Glauber dynamics of the Ising model with mixed couplings in a field on the checkerboard lattice

Every site of the checkerboard lattice (each site has 4 axial bonds and 2 diagonal bonds) has a spin + or −. A configuration's weight has a factor 3/5 per axial bond with equal spins, 6/5 per diagonal bond with equal spins and 2 per +. At rate 1 each site is redrawn given the rest. Bound the generator's least nonzero decay rate Δ, for all large periodic systems whose sides are multiples of 6 cells.

All bounds and ranges are rounded outwards (lower limits down, upper ones up). The percentage width comes from the printed bounds.

Dobrushin's bound. A one-site difference between two coupled copies heals at rate 1. It spreads to a neighbour no faster than its influence, the total variation by which it changes that neighbour's law. So Δ ≥ 1 − Σ influence. Throughout, outside neighbours are treated as independent, even if shared or adjacent, which only adds cases. A site's law, as one neighbour (the partner) changes, with one row for each value of its odds:
other neighbours | odds +:− without the partner | P(+) if the partner is +, − | influence (decimals rounded up)
axial bond (largest only):
axial +++, diagonal ++ | 1944:3125 | 5832/21457, 648/1273 | 0.2373
axial +++, diagonal +− | 54:125 | 162/787, 18/43 | 0.2128
axial +++, diagonal −− | 3:10 | 9/59, 1/3 | 32/177
axial ++−, diagonal ++ | 216:125 | 648/1273, 72/97 | 0.2333
axial ++−, diagonal +− | 6:5 | 18/43, 2/3 | 32/129
axial ++−, diagonal −− | 5:6 | 1/3, 25/43 | 32/129
axial +−−, diagonal +− | 10:3 | 2/3, 50/59 | 32/177
axial +−−, diagonal −− | 125:54 | 25/43, 625/787 | 0.2128
diagonal bond (largest only):
axial ++++, diagonal + | 972:3125 | 5832/21457, 162/787 | 0.0660
axial ++++, diagonal − | 27:125 | 162/787, 9/59 | 0.0534
axial +++−, diagonal + | 108:125 | 648/1273, 18/43 | 0.0905
axial +++−, diagonal − | 3:5 | 18/43, 1/3 | 11/129
axial ++−−, diagonal + | 12:5 | 72/97, 2/3 | 22/291
axial ++−−, diagonal − | 5:3 | 2/3, 25/43 | 11/129
axial +−−−, diagonal + | 20:3 | 8/9, 50/59 | 22/531
axial +−−−, diagonal − | 125:27 | 50/59, 625/787 | 0.0534
With the largest influences rounded up, 1 − (4·32/129 + 2·0.0905) is about −0.17, so it fails.

Pairs. Minus the generator is a sum H of projectors hₓ = 1 − (conditional average over site x), which commute unless adjacent, so H² ≥ H + Σ{h,h′} over bonds. Also {h,h′} ≥ −c(h + h′), with c the two sites' maximal correlation given the rest. The largest distinct values:
bond | their odds without each other | joint weights | c²
axial | 6:5, 6:5 | [[36,50], [50,25]] | 1600²/(86·75·86·75) = 1024/16641
diagonal | 108:125, 108:125 | [[11664,11250], [11250,15625]] | 0.00818
So the largest c on each bond equals the largest influence, and this gains nothing on Dobrushin.

Clusters. A semidefinite program shares the products in H² among the bonds and the connected sets of k sites, so that each set's Σb{h,h′} + Σah is ≥ 0 for every boundary. Then Δ ≥ 1 − Σa, summed over the sets that contain a site.
k | shapes | boundary cases | Δ ≥ (each a constant) | Δ ≥ (each a depends on the neighbours) | unknowns in the latter | seconds
2 | 2 | 133 | fails (≈ −0.17) | fails (≈ −0.038) | 44 | 0.09
3 | 4 | 2394 | fails (≈ −0.14) | 0.00245 | 274 | 4
Without the positive products of non-neighbours, k = 3 gives none.

Upper bound. Δ ≤ ⟨H²⟩/⟨H⟩ for any test function. Take Σεₓuₓ, with u = 1, −1 on +, − and ε changing sign across axial bonds only. With dₓ = hₓuₓ, the ratio is 1 + 2Σ_bonds Re(ε*ε′)⟨dd′⟩/Σ_sites |ε|²⟨d²⟩. Each average lies between its extremes over all boundary conditions of a surrounding patch:
patch | ⟨d²⟩ | ⟨dd′⟩ axial | ⟨dd′⟩ diagonal | Δ ≤
10 sites (0.02 s) | 0.423 to 0.802 | 0.087 to 0.175 | −0.0641 to −0.0195 | 0.518
14 sites (0.06 s) | 0.451 to 0.787 | 0.096 to 0.167 | −0.0565 to −0.0231 | 0.454
20 sites (0.7 s) | 0.502 to 0.766 | 0.104 to 0.158 | −0.0553 to −0.0273 | 0.386
Per cell, the last is 1 + (−8·0.104 − 4·0.0273)/(2·0.766). So 0.00245 ≤ Δ ≤ 0.386, a width of 99% of the upper bound.